Weighted cluster bounds for the extended Hubbard model on the square lattice at n = 1

Spin-½ electrons move on an infinite two-dimensional lattice. The bond vectors, in the lattice basis, are (1,0), (0,1). Each site has four bonds.

  H = Σ_bonds [−t T_ij + V q_i q_j] + Σ_sites (U/2) q_i²,

with T_ij = Σ_σ (c†_iσ c_jσ + h.c.) and q_i = n_i − 1. Here t = 1, V = 1 and U = 10. There is n = 1 electron per site, and e is the ground-state energy per site. How well do clusters of 2 to 8 sites bound e from below?

Bounds are rounded outwards (lower ones down, upper ones up), and levels are rounded down unless marked “about”. Unless stated otherwise, gaps and percentages come from the printed numbers.

Single bonds. Sharing each site's terms equally among its bonds writes H as a sum of two-site operators h.
  2 per cell: h = −T_12 + q_1 q_2 + 1.25(q_1² + q_2²). Its covalent and even ionic singlets form [[0, −2], [−2, 1.5]]. With N = 0 to 4 electrons the lowest levels are 3.5, 0.25, 0.75 − 0.25√73 ≥ −1.3861, 0.25 and 3.5.
The minima add, so e ≥ 2 × (−1.3861) = −2.7722.

Upper bounds come from trial states. Uncorrelated sites, filled at random so as to minimize just the on-site terms, have energy 0. A Hartree–Fock state in a doubled cell (local spins up to 0.46, hardly any net spin) gives e ≤ −0.4176. Separate strips holding 7/8 of the bonds, in matrix-product states of bond dimension 120, give e ≤ −0.4202. A gap is the distance from a lower bound to −0.4202, relative to the energy 0.4202 gained over the uncorrelated sites.

Anderson's clusters. Averaging a ground state over the lattice's symmetries keeps its energy and gives equivalent terms equal means. So if a cluster operator h has the same total coefficient, for each type of term, as one cell of H, then e = ⟨h⟩, which is at least the lowest level λ of h over all sectors of particle number and Sᶻ. Particle–hole symmetry makes a chemical potential unnecessary. A cluster's means refer to the lowest state of h, or to a mixture if there are several. The table gives the lower bound on e when each total is shared equally, and when the shares are optimized. Sites are named by position, so 10 is the site at (1,0).
row | sites | shape | bonds | largest sector | equal weights | optimized | gap | seconds
(a) | 00 01 10 | path | 2 | 9 | −1.6667 | −1.4416 | 243% | <0.1
(b) | 00 01 10 11 | 4-ring | 4 | 36 | −1.0427 | −1.0427 | 148% | <0.1
(c) | 00 01 02 11 | star | 3 | 36 | −1.3218 | −0.9803 | 133% | <0.1
(d) | 00 01 02 10 11 | 4-ring, one dangling site | 5 | 100 | −1.0328 | −0.8542 | 103% | 0.2
(e) | 01 10 11 12 21 | star | 4 | 100 | −1.1501 | −0.7441 | 77% | <0.1
(f) | 00 01 02 10 11 12 | two 4-rings | 7 | 400 | −0.9002 | −0.7922 | 89% | 0.3
(g) | 01 02 10 11 12 21 | 4-ring, two dangling sites | 6 | 400 | −0.9898 | −0.7055 | 68% | 0.5
(h) | 00 01 02 10 11 12 21 | two 4-rings, one dangling site | 8 | 1225 | −0.8960 | −0.6754 | 61% | 2
(i) | 00 01 02 10 11 12 20 21 | three 4-rings | 10 | 4900 | −0.8244 | −0.6440 | 53% | 9
(j) | 01 02 10 11 12 13 21 22 | two 4-rings, two dangling sites | 9 | 4900 | −0.9272 | −0.6314 | 50% | 5
With equal weights (e) and (j) each lose to some smaller cluster. Optimized, (e) with 5 sites beats every equal-weight row. At equal size, optimized (c) beats (b), (e) beats (d), (g) beats (f) and (j) beats (i) despite having fewer bonds.

Number the sites as listed, from 1. Row (a) has bonds 12 13. Its optimized weights round to
  h = −2(T_12 + T_13)/2 + 4.44 q_1² + 0.56(q_2² + q_3²)/2 + 2(q_1 q_2 + q_1 q_3)/2.
With 0, 1, 2, … electrons the lowest levels are about 7.00, 0.20, −1.31, −1.442, −1.31, 0.20, 7.00. The proved minimum gives e ≥ −1.4416.

Row (e) has bonds 13 23 34 35. Its optimized weights round to
  h = −2(T_13 + T_23 + T_34 + T_35)/4 + 0.51(q_1² + q_2² + q_4² + q_5²)/4 + 4.49 q_3² + 2(q_1 q_3 + q_2 q_3 + q_3 q_4 + q_3 q_5)/4.
The levels are about 7.00, 0.34, −0.50, −0.57, −0.66, −0.744, −0.66, −0.57, −0.50, 0.34, 7.00. The proved minimum gives e ≥ −0.7441.

Row (g) has bonds 12 14 25 34 45 46. Its optimized weights round to
  h = −0.36(T_12 + T_25)/2 − 1.05(T_14 + T_45)/2 − 0.59(T_34 + T_46)/2 + 0.79(q_1² + q_5²)/2 + 0.22 q_2² + 0.18(q_3² + q_6²)/2 + 3.81 q_4² − 0.9(q_1 q_2 + q_2 q_5)/2 + 0.5(q_1 q_4 + q_4 q_5)/2 + 2.4(q_3 q_4 + q_4 q_6)/2.
The levels are about 7.00, 0.18, −0.701, −0.61, −0.63, −0.697, −0.705, −0.697, −0.63, −0.61, −0.701, 0.18, 7.00. The proved minimum gives e ≥ −0.7055.

Row (j) has bonds 12 14 25 34 45 47 56 58 78. In its certificate, h is the sum over rows of the coefficient times the average of the operators.
operators | equal share | mean at equal shares (uncertified) | optimized coefficient, rounded
T_ij, total −2:
  T_12, T_78 | 2/9 | 1.10 | −0.14
  T_14, T_25, T_47, T_58 | 4/9 | 0.58 | −0.98
  T_34, T_56 | 2/9 | 1.10 | −0.3
  T_45 | 1/9 | 0.39 | −0.58
q_i², total 5:
  q_1², q_2², q_7², q_8² | 1/2 | 0.15 | 0.8
  q_3², q_6² | 1/4 | 0.11 | 0
  q_4², q_5² | 1/4 | 0.21 | 4.2
q_i q_j, total 2:
  q_1 q_2, q_7 q_8 | 2/9 | −0.10 | −0.09
  q_1 q_4, q_2 q_5, q_4 q_7, q_5 q_8 | 4/9 | −0.04 | 1.11
  q_3 q_4, q_5 q_6 | 2/9 | −0.10 | 1.09
  q_4 q_5 | 1/9 | −0.02 | −0.11
The levels are about 7.00, 3.29, 0.31, −0.02, −0.30, −0.48, −0.626, −0.628, −0.632, −0.628, −0.626, −0.48, −0.30, −0.02, 0.31, 3.29, 7.00. The proved minimum gives e ≥ −0.6318. A separate certificate, not shown, has less rounded coefficients, and its own minimum over all particle numbers gives −0.6314. Equal weights let ⟨T_34⟩ exceed ⟨T_45⟩ by 0.71, and the optimum brings both to about 0.62.

Reweighting (j) gains 0.2958, or 58% of its gap at equal weights. By the unrounded bounds of separate runs, reweighting only q_i² gives 22% of that gain, only T_ij gives 18% and only q_i q_j gives 10%. Reweighting all but q_i² gives 20%, all but T_ij gives 73% and all but q_i q_j gives 99%.

The gap 0.2112 of (j) splits among the terms of H by the difference of their uncertified means:
term | coefficient per site | mean in the bound | in the best trial state | part of the gap
T_ij | −2 | 0.6184 | 0.3846 | 0.468
q_i² | 5 | 0.1346 | 0.0770 | −0.288
q_i q_j | 2 | −0.0337 | −0.0180 | 0.031

Result: −0.6314 ≤ e ≤ −0.4202, a gap of 50%. The lower bound comes from the separate certificate for row (j).